Two-electron density-matrix bounds for difluoramine (NHF₂), (16e, 11o)

The model geometry is Cs, with these bond lengths in Å: each N–F 1.37; N–H 1.03. Angles: F1–N–F2 104°, H–N–F1 101°. H is the Coulomb Hamiltonian of 16 electrons in the 11 natural orbitals of a ¹A′ CASSCF/def2-SVP solution, with 5 inner orbitals (3 a′, 2 a″) kept full. This finite model is defined by its integrals in double precision, and its lower bounds say nothing about the continuum.

Orbitals (Cs labels; main atomic weights):
1 (a′): mainly s; F 2s 91%
2 (a″): mainly s; F 2s 92%
3 (a′): π(N–F); F 2p 72%, N 2s 15%
4 (a″): nonbonding; F 2p 97%
5 (a′): nonbonding; N 2s 48%, F 2p 30%
6 (a′): σ(N–H); N 2p 59%, H 1s 32%
7 (a′): σ(N–F); F 2p 58%, N 2p 38%
8 (a″): σ(N–F); F 2p 69%, N 2p 30%
9 (a′): σ*(N–F); N 2p 40%, F 2p 36%
10 (a″): σ*(N–F); N 2p 61%, F 2p 29%
11 (a′): σ*(N–H); H 1s 56%, N 2p 26%

The determinant Φ with occupations |22222222000⟩ lies at −253.5341 hartree. E is H's lowest singlet eigenvalue, in millihartree (mEh) from there, and −E will be called the correlation energy. How closely does each positivity condition bound E, and what does it forbid?

Energy bounds are rounded outwards (lower ones down, upper ones up). The gaps and percentages that follow come from the printed numbers, and are rounded down where marked ≥.

⟨H⟩ is linear in the one- and two-electron density matrices (the moments), so its minimum under conditions that every state obeys is a lower bound, here certified in interval arithmetic. The minimizing moments are called the optimum. With annihilators a, occupations n = a†a and their total N, ⟨B†B⟩ ≥ 0 for any linear combination B of monomials aa (D), a†a† (Q) or a†a (G). For aaa (T1) or a†aa (T2), the three-electron terms cancel in ⟨B†B + BB†⟩ ≥ 0. The moments are spin-invariant, and obey the sum rules ⟨X(N − 16)⟩ = ⟨XS_z⟩ = 0 for X = 1 or a†a. So the 16 electrons form 36 singlet and 84 triplet pairs, and the 6 holes 6 and 9. The 1,969 distinct moments fill blocks of these sizes.
operators | A′ | A″
D, Q, spin 0 | 38 | 28
D, Q, spin 1 | 27 | 28
G, spin 0 | 65 | 56
G, spin 1 | 65 | 56
T1, spin 1/2 | 224 | 216
T1, spin 3/2 | 77 | 88
T2, spin 1/2 | 679 | 652
T2, spin 3/2 | 301 | 304

H couples Φ by V = 225 mEh to a function with occupations |22222211110⟩ that lies Δ = 1895 above it, so those two alone reach about Δ/2 − √(V² + Δ²/4) = −26. Full CI (4,595 ¹A′ functions) gives a state Ψ with the leading weights |22222222000⟩ 0.940, |22222211110⟩ 0.017, |22222022002⟩ 0.0084, |22222202200⟩ 0.0069, |22222220020⟩ 0.0058, |22222220200⟩ 0.0044 and occupations 2.000, 2.000, 1.997, 1.996, 1.994, 1.976, 1.958, 1.956, 0.052, 0.046, 0.025. Ψ proves E ≤ −115.993 and is numerically exact, so a lower bound's gap to that is its own slack. Among cheaper upper bounds, CISD (171 functions) gives −110.2, CISDT (874 functions) gives −112.1 and CISDTQ (2,471 functions) gives −115.892.

In the ladder, Pauli caps each spin orbital at one electron. An eigenvalue is the least value of a condition's mean square over B with coefficients of norm 1, and the last column has those below −10⁻⁵ of the next two conditions, at each optimum.
conditions | E ≥ | gap | gap over −E | seconds | eigenvalues
D | −36425 | 36309.007 | 31303% | 2.2 | Q −7.0, G −56
D+Pauli | −23449 | 23333.007 | 20116% | 2.5 | Q −1.0, G −14
DQ | −402 | 286.007 | 247% | 2.4 | G −0.74, T1 −0.16
DG | −164.4 | 48.407 | 42% | 3.0 | Q −0.076, T1 −0.066
DQG | −126.11 | 10.117 | 8.7% | 3.6 | T1 −0.0045, T2 −0.0068
DQG+T1 | −121.81 | 5.817 | 5.0% | 7.8 | T2 −0.0032
DQG+T2 | −116.262 | 0.269 | 0.23% | 94 | –
DQG+T1+T2 | −116.261 | 0.268 | 0.23% | 99 | –

D alone lets orbital 2 [mainly s] hold 6.64 electrons, and Pauli closes 36% of the D gap.

The D+Pauli optimum violates Q, for example on orbital 2 [mainly s]. For B = a†₂↑a†₂↓, B†B = (1−n₂↑)(1−n₂↓) = 1 − n₂↑ − n₂↓ + n₂↑n₂↓ has the rounded mean 0.000 in Ψ, but −0.992 in that optimum. In all, Q closes 99% of the D+Pauli gap. Imposing this inequality alone gives E ≥ −23421, or 0.1% of the gain from Q.

The DQ optimum violates G, for example on orbitals 6 [σ(N–H)], 7 [σ(N–F)], 9 [σ*(N–F)] and 11 [σ*(N–H)]. Take B₁ = a†₁₁↑a₆↑, B₂ = a†₁₁↓a₆↓ and B₃ = a†₇↑a₉↑.
rounded mean of | Ψ | DQ
B₁†B₁ = n₆↑(1−n₁₁↑) = n₆↑ − n₆↑n₁₁↑ | 0.987 | 0.932
B₂†B₂ = n₆↓(1−n₁₁↓) = n₆↓ − n₆↓n₁₁↓ | 0.987 | 0.932
B₃†B₃ = (1−n₇↑)n₉↑ = n₉↑ − n₇↑n₉↑ | 0.014 | 0.060
B₁†B₂ = a†₆↑a₁₁↑a†₁₁↓a₆↓ = −a†₆↑a†₁₁↓a₁₁↑a₆↓ | 0.001 | 0.000
B₁†B₃ = a†₆↑a₁₁↑a†₇↑a₉↑ = −a†₆↑a†₇↑a₁₁↑a₉↑ | −0.014 | −0.227
B₂†B₃ = a†₆↓a₁₁↓a†₇↑a₉↑ = −a†₆↓a†₇↑a₁₁↓a₉↑ | −0.024 | −0.223
For B = B₁ + B₂ + 3B₃, the last column gives ⟨B†B⟩ = 0.932 + 0.932 + 9×0.060 + 2×0.000 − 6×0.227 − 6×0.223 = −0.296, against 1.874 in Ψ. In all, G closes 96% of the DQ gap. Imposing this 3×3 block alone gives E ≥ −398, or 1.4% of the gain from G. All of G on these 4 orbitals gives E ≥ −348, or 20% of that gain.

The DG optimum violates Q, for example on orbitals 7 [σ(N–F)] and 9 [σ*(N–F)]. Take B₁ = a†₉↑a†₉↓ and B₂ = a†₇↑a†₇↓.
rounded mean of | Ψ | DG
B₁†B₁ = (1−n₉↑)(1−n₉↓) = 1 − n₉↑ − n₉↓ + n₉↑n₉↓ | 0.962 | 0.945
B₂†B₂ = (1−n₇↑)(1−n₇↓) = 1 − n₇↑ − n₇↓ + n₇↑n₇↓ | 0.010 | 0.003
B₁†B₂ = a₉↓a₉↑a†₇↑a†₇↓ = a†₇↑a†₇↓a₉↓a₉↑ | −0.084 | −0.113
In the last column the cross term's size exceeds the Cauchy–Schwarz limit √(0.945×0.003) = 0.053. For B = B₁ + 6B₂, ⟨B†B⟩ = 0.945 + 36×0.003 − 12×0.113 = −0.303, against 0.314 in Ψ. In all, Q closes 79% of the DG gap. Imposing this 2×2 block alone gives E ≥ −164.2, or 0.5% of the gain from Q. All of Q on these 2 orbitals gives E ≥ −164.2, or 0.5% of that gain.

The DQG optimum violates T1, for example on orbitals 6 [σ(N–H)], 7 [σ(N–F)] and 11 [σ*(N–H)]. For B = a₁₁↑a₇↑a₆↑ (braces are anticommutators), {B†, B} = n₆↑n₇↑n₁₁↑ + (1−n₆↑)(1−n₇↑)(1−n₁₁↑) = 1 − n₆↑ − n₇↑ − n₁₁↑ + n₆↑n₇↑ + n₆↑n₁₁↑ + n₇↑n₁₁↑ has the mean 0.0007 in Ψ, but −0.0009 in that optimum. In all, T1 closes 43% of the DQG gap. Imposing this inequality alone gives E ≥ −126.07, or 0.9% of the gain from T1. All of T1 on these 3 orbitals gives E ≥ −126.07, or 0.9% of that gain.

The DQG optimum violates T2, for example on orbitals 6 [σ(N–H)], 7 [σ(N–F)], 9 [σ*(N–F)] and 11 [σ*(N–H)]. Take B₁ = a†₉↓a₁₁↑a₇↑ and B₂ = a†₁₁↓a₁₁↑a₆↑.
rounded mean of | Ψ | DQG
{B₁†, B₁} = n₇↑(1−n₉↓)n₁₁↑ + (1−n₇↑)n₉↓(1−n₁₁↑) = n₉↓ − n₇↑n₉↓ + n₇↑n₁₁↑ − n₉↓n₁₁↑ | 0.0218 | 0.0207
{B₂†, B₂} = n₆↑n₁₁↑(1−n₁₁↓) + (1−n₆↑)(1−n₁₁↑)n₁₁↓ | 0.0010 | 0.0003
{B₁†, B₂} = −[n₁₁↑ + (1−n₁₁↑)]a†₇↑a†₁₁↓a₉↓a₆↑ = −a†₇↑a†₁₁↓a₉↓a₆↑ | 0.0026 | 0.0052
In the last column the cross term's size exceeds the Cauchy–Schwarz limit √(0.0207×0.0003) = 0.0025. For B = B₁ − 3B₂, ⟨B†B + BB†⟩ = 0.0207 + 9×0.0003 − 6×0.0052 = −0.0078, against 0.0152 in Ψ. In all, T2 closes 97% of the DQG gap. Imposing this 2×2 block alone gives E ≥ −126.01, or 1.0% of the gain from T2. All of T2 on these 4 orbitals gives E ≥ −125.30, or 8.2% of that gain.

The DQG+T1 optimum violates T2, for example on orbitals 6 [σ(N–H)], 9 [σ*(N–F)] and 11 [σ*(N–H)]. Take B₁ = a†₁₁↓a₁₁↑a₆↑ and B₂ = a†₉↓a₁₁↑a₆↑.
rounded mean of | Ψ | DQG+T1
{B₁†, B₁} = n₆↑n₁₁↑(1−n₁₁↓) + (1−n₆↑)(1−n₁₁↑)n₁₁↓ = n₁₁↓ + n₆↑n₁₁↑ − n₆↑n₁₁↓ − n₁₁↑n₁₁↓ | 0.0010 | 0.0008
{B₂†, B₂} = n₆↑(1−n₉↓)n₁₁↑ + (1−n₆↑)n₉↓(1−n₁₁↑) | 0.0012 | 0.0004
{B₁†, B₂} = −[n₆↑n₁₁↑ − (1−n₆↑)(1−n₁₁↑)]a†₉↓a₁₁↓ = (1 − n₆↑ − n₁₁↑)a†₉↓a₁₁↓ | −0.0007 | −0.0012
In the last column the cross term's size exceeds the Cauchy–Schwarz limit √(0.0008×0.0004) = 0.0006. For B = B₁ + B₂, ⟨B†B + BB†⟩ = 0.0008 + 0.0004 − 2×0.0012 = −0.0012, against 0.0008 in Ψ. In all, T2 closes 95% of the DQG+T1 gap. Imposing this 2×2 block alone gives E ≥ −121.73, or 1.4% of the gain from T2. All of T2 on these 3 orbitals gives E ≥ −121.71, or 1.8% of that gain.

The optima's moments, here and above, are uncertified. In this selection, n with no arrow counts both spins, and S is an orbital's spin.
rounded mean of | Ψ | DQG+T1+T2 | DQG+T1 | DQG | DQ
n₁, n₂ | 2.000 | 2.000 | 1.999 | 1.999 | 1.999
n₃ | 1.997 | 1.997 | 1.996 | 1.996 | 1.971
n₄ | 1.996 | 1.996 | 1.994 | 1.995 | 1.883
n₅ | 1.994 | 1.994 | 1.992 | 1.990 | 1.947
n₆ | 1.976 | 1.976 | 1.974 | 1.972 | 1.866
n₇ | 1.958 | 1.958 | 1.956 | 1.955 | 1.880
n₈ | 1.956 | 1.956 | 1.954 | 1.953 | 1.892
n₉ | 0.052 | 0.052 | 0.056 | 0.059 | 0.201
n₁₀ | 0.046 | 0.046 | 0.051 | 0.052 | 0.227
n₁₁ | 0.025 | 0.025 | 0.028 | 0.029 | 0.136
a†₁₁↑a†₁₁↓a₆↓a₆↑ | −0.094 | −0.094 | −0.095 | −0.099 | −0.225
a†₉↑a†₉↓a₇↓a₇↑ | −0.084 | −0.084 | −0.090 | −0.094 | −0.190
a†₁₀↑a†₁₀↓a₈↓a₈↑ | −0.076 | −0.077 | −0.085 | −0.092 | −0.175
S₇·S₈ | −0.013 | −0.013 | −0.012 | −0.013 | −0.033
S₉·S₁₀ | −0.012 | −0.012 | −0.012 | −0.011 | 0.019

So −116.261 ≤ E ≤ −115.993. CISD provably holds at least 110.2/126.11 ≥ 87.3% of the correlation energy by DQG, and 110.2/116.261 ≥ 94.7% by DQG+T1+T2.